A Delsarte–Yudin test of a cyclic code of length 9 and dimension 7 over GF(2) as a ground state of exp(−r²) on S⁸

N = 128 classical particles lie on the unit sphere in ℝ⁹, and r is the chord between two. The energy E sums exp(−r²) over all 8128 pairs, and E₀ is its minimum. The candidate is the sequences of length 9 over GF(2) that obey the linear recurrence with characteristic polynomial z⁷ + z⁶ + z⁴ + z³ + z + 1, with each symbol replaced by ±1 and the whole vector normalized.

Bounds are rounded outwards (lower ones down, upper ones up). Unlike other decimals, differences from a bound (also as percentages) use its printed value, and shares of the slack are rounded so that they add up.

Words that differ in w places have the inner product 1 − (2/9)w. The code is linear, and listing it gives each word's partners as 9 at w = 2, 27 at w = 3, 27 at w = 4, 27 at w = 5, 27 at w = 6, 9 at w = 7, 1 at w = 9.

With t = x·y = 1 − r²/2, a pair has f(t) = exp(2t − 2). The zonal polynomials of S⁸ are P₁ = t, P₂ = (9t² − 1)/8, P₃ = (11t³ − 3t)/8, P₄ = (143t⁴ − 66t² + 3)/80, P₅ = (39t⁵ − 26t³ + 3t)/16, P₆ = (221t⁶ − 195t⁴ + 39t² − 1)/64, … Decimals are calculated from unrounded values, and then rounded.
t | partners n | f | P₂ | P₃ | P₄ | P₅
−1 | 1 | 0.01831564 | 1 | −1 | 1 | −1
−5/9 | 9 | 0.04455143 | 2/9 | −20/729 | −1537/32805 | 895/19683
−1/3 | 27 | 0.06948345 | 0 | 2/27 | −13/405 | −1/81
−1/9 | 27 | 0.108368 | −1/9 | 29/729 | 181/6561 | −367/19683
1/9 | 27 | 0.1690133 | −1/9 | −29/729 | 181/6561 | 367/19683
1/3 | 27 | 0.2635971 | 0 | −2/27 | −13/405 | 1/81
5/9 | 9 | 0.4111123 | 2/9 | 20/729 | −1537/32805 | −895/19683
So E/N = ½ Σ n f = 10.30088. The candidate's structure factors S_k = 1 + Σ n P_k are S₁ = 0, S₂ = 0, S₃ = 0, S₄ = 3328/3645, S₅ = 0, S₆ = 134752/59049, so it's a 3-design. Any configuration's S_k are sums of squares, and for h = Σ c_k P_k,
2E/N = 128c₀ − h(1) + Σ n (f − h) + Σ_(k≥1) c_k S_k.
A bound needs h ≤ f and c₁, c₂, … ≥ 0.

In an ideal 5-design, the 127 partners would have Σt = −1, Σt² = 119/9, Σt³ = −1, Σt⁴ = 95/33, Σt⁵ = −1. Gauss quadrature puts them at the roots of 407t³ + 198t² − 75t − 18, that is at −0.6637, −0.1843, 0.3615, with weights 10.04, 67.09, 49.87. Let h touch f nearby. The divided differences of f at −2/3, −2/3, −1/3, −1/3, 1/3, 1/3 are
order 0: 0.03567399, 0.03567399, 0.06948345, 0.06948345, 0.2635971, 0.2635971
order 1: 0.07134799, 0.1014284, 0.1389669, 0.2911705, 0.5271943
order 2: 0.09024116, 0.1126156, 0.2283054, 0.3540356
order 3: 0.06712328, 0.1156899, 0.1885953
order 4: 0.04856658, 0.07290541
order 5: 0.02433883
Newton's products expand as
t + 2/3 = 2/3 + P₁
(t + 2/3)² = 5/9 + (4/3) P₁ + (8/9) P₂
(t + 2/3)²(t + 1/3) = 1/3 + (115/99) P₁ + (40/27) P₂ + (8/11) P₃
(t + 2/3)²(t + 1/3)² = 214/891 + (98/99) P₁ + (1784/1053) P₂ + (16/11) P₃ + (80/143) P₄
(t + 2/3)²(t + 1/3)²(t − 1/3) = 80/2673 + (2528/11583) P₁ + (2056/3159) P₂ + (104/99) P₃ + (400/429) P₄ + (16/39) P₅
So h = 0.1681409 + 0.323029 P₁ + 0.2777788 P₂ + 0.1450273 P₃ + 0.04986366 P₄ + 0.009985162 P₅. The slack f − h = (t + 2/3)²(t + 1/3)²(t − 1/3)² f⁽⁶⁾(ξ)/720 is nonnegative, like every derivative of f. Hence E₀/N ≥ (128c₀ − h(1))/2 ≈ (128 × 0.1681409 − 0.973825)/2, and
10.2741 ≤ E₀/N ≤ 10.3009.

These bounds differ by 0.0268, which is 7.0% of the 0.385 saved over random positions. Of the slack, 1.1% comes from t = −1, 0.1% from t = −5/9, 1.2% from t = −1/9, 2.6% from t = 1/9, 10.0% from t = 5/9 and 85.0% from S₄. The candidate is not a ground state: numerical descent reaches a verified E/N ≤ 10.2762, which is below the candidate's E/N by 0.0247, or 92% of the gap. So 10.2741 ≤ E₀/N ≤ 10.2762.

Lower degrees give 8.4 (degree 1, contacts at −0.008), 9.54 (degree 2, contacts at −1, 0.097), 10.219 (degree 3, contacts at −0.358, 0.29) and 10.266 (degree 4, contacts at −1, −0.272, 0.335).